Magnetization curves of an Ising model on the two-sublattice honeycomb lattice, with J₁, J₂′ and J₃

The infinite two-sublattice honeycomb lattice consists of the integer points (x, y) with x − y ≡ 1 (type A) or 2 (type B) mod 3, with metric R² = x² + xy + y². Each site has a spin σ = ±1, and H = Σ J σᵢσⱼ, counting each pair once, with couplings labelled by symmetry class.

class | R² | example | pairs per site
1 | 1 | (1,0) to (0,1), A–B | 3/2
2′ | 3 | (2,0) to (0,1), B–B | 3/2
3 | 4 | (1,0) to (−1,0), A–B | 3/2

Bound the least energy per site E₀ at each magnetization M from 0 to 1, for (J₁, J₂′, J₃) = (5, 2, 3), (−5, 4, −1) and (12, 4, −9).

With spatial averages M = ⟨σ⟩ and C = ⟨σᵢσⱼ⟩, the energy per site is E = (3/2)J₁C₁ + (3/2)J₂′C₂′ + (3/2)J₃C₃. An inequality that holds in every state of a small cluster can be averaged over all the cluster's symmetry images. That makes it a linear constraint on these moments in any configuration, periodic or not. Below, a, b, c, … are the values on a cluster's sites, in order, and brackets give the classes of their pairs. Coexisting domains of two structures attain the chord between their points (M, E). Kanamori's method proves a chord to be E₀ by writing E minus the chord as a sum of nonnegative terms. Overall M = (M_A + M_B)/2.

For (5, 2, 3), E = (15/2)C₁ + 3C₂′ + (9/2)C₃. A search of periodic cells suggests these structures, with moments (M_A, M_B, C₁, C₂′, C₃):
I: σ = +1 on type A and σ = −1 on type B; (1, −1, −1, 1, −1); M = 0, E = −9
II: σ = −1 only at (2,0), (0,1), with periods (3,0), (0,3) (6-site √3×√3 cell); (1, −1/3, −1/3, −1/3, −1/3); M = 1/3, E = −5
III: σ = −1 only at (0,1), with periods (3,0), (0,3) (6-site √3×√3 cell); (1, 1/3, 1/3, −1/3, 1/3); M = 2/3, E = 3
IV: σ = +1 everywhere; (1, 1, 1, 1, 1); M = 1, E = 15

On the pair a (−1,0), b (1,0) [types BA; in class 3], L₁ = ⟨(1−a)(1−b)⟩ = 1 − M_A − M_B + C₃ ≥ 0.
On (1,0), (0,1) [types AB; in class 1], L₂ = ⟨(1−a)(1−b)⟩ = 1 − M_A − M_B + C₁ ≥ 0.
On the right triangle a (−1,0), b (1,0), c (0,1) [types BAB; bc in class 1; ac in 2′; ab in 3], ⟨(a+b+c)²⟩ = 3 + 2C₁ + 2C₂′ + 2C₃ ≥ 1, as the sum is odd, so L₃ = 1 + C₁ + C₂′ + C₃ ≥ 0.
Chord I–II is exact, as E − (12M − 9) = (3/2)L₁ + (9/2)L₂ + 3L₃ ≥ 0.
On (1,−1), (2,0), (0,1) [types BBB; all pairs in class 2′], (a+b+c)² ≥ 1 gives L₄ = 1 + 3C₂′ ≥ 0.
Chord II–III is exact, as E − (24M − 13) = (9/2)L₁ + (15/2)L₂ + L₄ ≥ 0.
On (2,0), (0,1) [types BB; in class 2′], L₅ = ⟨(1−a)(1−b)⟩ = 1 − 2M_B + C₂′ ≥ 0.
Chord III–IV is exact, as E − (36M − 21) = (9/2)L₁ + (15/2)L₂ + 3L₅ + 6(1 − M_A) ≥ 0.

So in a field, with energy E − hM, M = 0 for 0 < h < 12, M = 1/3 for 12 < h < 24, M = 2/3 for 24 < h < 36 and M = 1 for h > 36. A linear program at fixed M also bounds E₀, starting from the range that the one-site moments leave each term alone (Fréchet's inequalities). The table gives its bound at the M of I, II and III as larger clusters are admitted, and the worst gap there, relative to the 9 by which I beats a random arrangement with the same M, which has E = 0.

M | 0 | 1/3 | 2/3 | gap
each term alone (Fréchet) | −15 | −7 | 3 | 67%
plus L on ≤ 3 sites | −9 | −5 | 3 | 0

For (−5, 4, −1), E = −(15/2)C₁ + 6C₂′ − (3/2)C₃. The candidates are:
V: σ = +1 only at (0,1), with periods (3,0), (0,3) (6-site √3×√3 cell); (−1, −1/3, 1/3, −1/3, 1/3); M = −2/3, E = −5
III: M = 2/3, E = −5
IV: M = 1, E = −3

On (1,0), (2,0), (0,1) [types ABB; ab, ac in 1; bc in 2′], (b+c−a)² ≥ 1 gives L₆ = 1 − 2C₁ + C₂′ ≥ 0.
On the sites of L₃, (a−b+c)² ≥ 1 gives L₇ = 1 − C₁ + C₂′ − C₃ ≥ 0.
Chord V–III is exact, as E + 5 = (1/2)L₄ + 3L₆ + (3/2)L₇ ≥ 0.
Chord III–IV is exact, as E − (6M − 9) = (3/2)L₅ + 3L₆ + (3/2)L₇ + 3(1 − M_A) ≥ 0.
So M = 2/3 for 0 < h < 6 and M = 1 for h > 6. At M = 2/3 the linear program's bound, with Fréchet's inequalities always kept, drops from −5 to −6 without L₆. No other single L matters there.

For (12, 4, −9), E = 18C₁ + 6C₂′ − (27/2)C₃. The candidates are:
VI: σ = −1 only where x + y ≡ 0 mod 2 (4-site cell); (0, 0, −1/3, −1/3, 1); M = 0, E = −43/2
VII: σ = −1 only at (1,0), (1,2), with periods (2,2), (−2,4) (8-site 2×2 cell); (1/2, 1/2, 0, 0, 1); M = 1/2, E = −27/2
IV: M = 1, E = 21/2

On the sites of L₁, L₈ = ⟨(1+a)(1−b)⟩ = 1 − M_A + M_B − C₃ ≥ 0.
On the sites of L₃, (b+c−a)² ≥ 1 gives L₉ = 1 + C₁ − C₂′ − C₃ ≥ 0.
On the centred triangle a (1,−1), b (1,0), c (2,0), d (0,1) [types BABB; ab, bc, bd in 1; ac, ad, cd in 2′], ⟨(a+b+c+d−1)²⟩ = 5 − 2M_A − 6M_B + 6C₁ + 6C₂′ ≥ 1, so L₁₀ = 2 − M_A − 3M_B + 3C₁ + 3C₂′ ≥ 0.
Chord VI–VII is exact, as E − (16M − 43/2) = 4L₈ + 6L₉ + 4L₁₀ + (7/2)(1 − C₃) ≥ 0.
Chord VII–IV is exact, as E − (48M − 75/2) = 24L₂ + 6L₇ + (15/2)(1 − C₃) ≥ 0.
So M = 0 for 0 < h < 16, M = 1/2 for 16 < h < 48 and M = 1 for h > 48. At M = 0 the linear program's bound drops from −43/2 to −59/2 without L₉ and −49/2 without L₁₀. No other single L matters there.

The searches whose results were kept took under 0.01 s, with candidate clusters and inequalities already listed.